Certifying the spin gap of a seven-site cluster with 11 bonds in the Hubbard model

The seven sites have one orbital each, and the 11 bonds are 1–2–…–7, 1–4, 1–5, 1–7, 2–7 and 3–6. The Hamiltonian is H = −t Σ hᵢⱼ + Σ εᵢnᵢ + U Σ nᵢ↑nᵢ↓, where hᵢⱼ = Σσ (c†ᵢσ cⱼσ + h.c.) hops along a bond. Here t = −1 and U = 2, so energies are in units of |t|. The site energy εᵢ is −2 on sites 2, 4, 5 and 7, and 0 elsewhere.

For nine electrons in this finite lattice model, E(S) is the lowest energy with total spin S. Which spin lies lowest, and by how much?

Bounds are rounded outwards (lower ones down, upper ones up). Gaps and percentages come from the rounded numbers.

The one-electron levels are −3.732, −3, −2.895, −1, −0.268, 0.603 and 2.292, so nine free electrons leave an open shell, with one in the orbital at −0.268. Site by site, the frontier orbital is (0, 0.23, 0.63, 0.23, −0.23, −0.63, −0.23) at −0.268.

S | multiplets | free electrons | E(S) ≤ (numerical eigenvector)
1/2 | 490 | −21.52 | −15.127
3/2 | 224 | −19.92 | −14.763
5/2 | 21 | −14.73 | −10.732

The trial states suggest Δ = E(3/2) − E(1/2) ≈ 0.364, but a positive lower bound on Δ needs a lower bound on E(3/2) above −15.127. We minimize ⟨H⟩ over moments for which ⟨A†B⟩ is a positive semidefinite matrix, and verify the dual solution in interval arithmetic. The sector enters as ⟨A†Z⟩ = 0 for Z = Σnᵢ − 9 and the total Sᶻ − S and S⁺, which annihilate a multiplet's top state. Operators that lead to an impossible sector are set to annihilate the state. Moments are averaged over the four permutations of the sites that preserve H. Rung 0 draws A and B from 1, cᵢσ, nᵢ, nᵢ↑nᵢ↓, cᵢ↑cᵢ↓ and the spins Sᵢ, and each later rung adds a family, all together with adjoints, spin-rotated images and i ↔ j.

rung | added | moments | seconds | E(1/2) ≥ | E(3/2) ≥ | Δ ≥ | Δ ≤
0 | – | 101 and 101 | 0.08 | −16.553 | −15.904 | −0.777 | 1.790
1 | nᵢ↓cᵢ↑ on the 7 sites | 141 and 141 | 0.09 | −15.550 | −14.837 | 0.290 | 0.787
2 | Sᶻᵢcⱼ↑ + S⁻ᵢcⱼ↓ on the 11 bonds | 379 and 379 | 0.4 | −15.277 | −14.794 | 0.333 | 0.514
3 | Sᶻᵢcₖ↑ + S⁻ᵢcₖ↓ on the 10 pairs i, k two bonds apart | 731 and 731 | 1.4 | −15.196 | −14.783 | 0.344 | 0.433
4 | c†ᵢσ cⱼσ′ and cᵢσ cⱼσ′ on the 11 bonds | 969 and 969 | 2.9 | −15.192 | −14.774 | 0.353 | 0.429
5 | c†ⱼ↓cᵢ↑cᵢ↓ on the 11 bonds | 1362 and 1362 | 4.7 | −15.181 | −14.767 | 0.360 | 0.418
6 | nᵢcⱼ↑ on the 11 bonds | 1881 and 1881 | 13 | −15.167 | −14.765 | 0.362 | 0.404

Rung 1 is the first to prove Δ > 0, and the last bracket is 12% as wide as the expected gap. For the other spins, a certified diagonalization gives E(5/2) ≥ −10.733. So the ground state is a doublet, and these bounds put every other spin at least 0.362 higher. Here the sectors are small enough for verified Cholesky factorizations of H − E. With the numerical eigenvectors they give −15.1275 ≤ E(1/2) ≤ −15.1274 and −14.7640 ≤ E(3/2) ≤ −14.7639, so 0.3634 ≤ Δ ≤ 0.3636. The differences of each rung's two lower bounds, 0.713, 0.483, 0.413, 0.418, 0.414 and 0.402 from rung 1 on, are only estimates. At rung 6, a rotation-invariant mixture with only ⟨S²⟩ ≥ 15/4 has 851 moments and gives E(3/2) ≥ −14.828, a loss of 0.063. Keeping Sᶻ = 3/2 but dropping the condition on S⁺ gives −14.765, with no loss at these digits.

Some uncertified moments at rung 6, beside the symmetry-averaged trial states', are:

moment | S = 1/2, optimum | S = 1/2, trial | S = 3/2, optimum | S = 3/2, trial
⟨Sᶻ₁⟩ | −0.007 | −0.020 | 0.179 | 0.179
⟨Sᶻ₂⟩ | 0.086 | 0.041 | 0.153 | 0.153
⟨Sᶻ₃⟩ | 0.080 | 0.179 | 0.354 | 0.355
⟨h₁₂⟩ | −0.875 | −0.877 | −0.788 | −0.788
⟨h₂₃⟩ | −0.489 | −0.636 | −0.679 | −0.679
⟨h₂₇⟩ | −0.667 | −0.328 | −0.801 | −0.801
⟨h₃₆⟩ | −1.267 | −1.088 | −0.421 | −0.421
electrons per orbital at −2.895 | 1.962 | 1.960 | 1.981 | 1.982
electrons per orbital at −1.000 | 1.434 | 1.994 | 1.003 | 1.003
electrons per orbital at −0.268 | 1.406 | 1.009 | 1.002 | 1.002
electrons per orbital at 0.603 | 0.178 | 0.030 | 0.987 | 0.987
electrons per orbital at 2.292 | 0.036 | 0.031 | 0.039 | 0.039

For other values of U the first rungs give these lower bounds on Δ.

U | E(1/2) ≤ | E(3/2) ≤ | difference | rung 1 | rung 2 | rung 3 | rung 4 | rung 5 | rung 6
−8 | −50.932 | −42.705 | 8.227 | 7.952 | 8.113 | 8.154 | 8.175 | 8.207 | 8.218
−2 | −28.423 | −25.379 | 3.044 | 2.994 | 3.022 | 3.029 | 3.035 | 3.041 | 3.042
1 | −18.253 | −17.299 | 0.954 | 0.935 | 0.946 | 0.949 | 0.951 | 0.953 | 0.953
4 | −10.104 | −9.944 | 0.160 | −0.091 | 0.066 | 0.096 | 0.121 | 0.144 | 0.152
8 | −1.092 | −1.035 | 0.057 | −0.457 | −0.142 | −0.088 | −0.038 | −0.001 | 0.029
16 | 15.669 | 15.636 | −0.033 | −0.742 | −0.320 | −0.248 | −0.176 | −0.133 | −0.083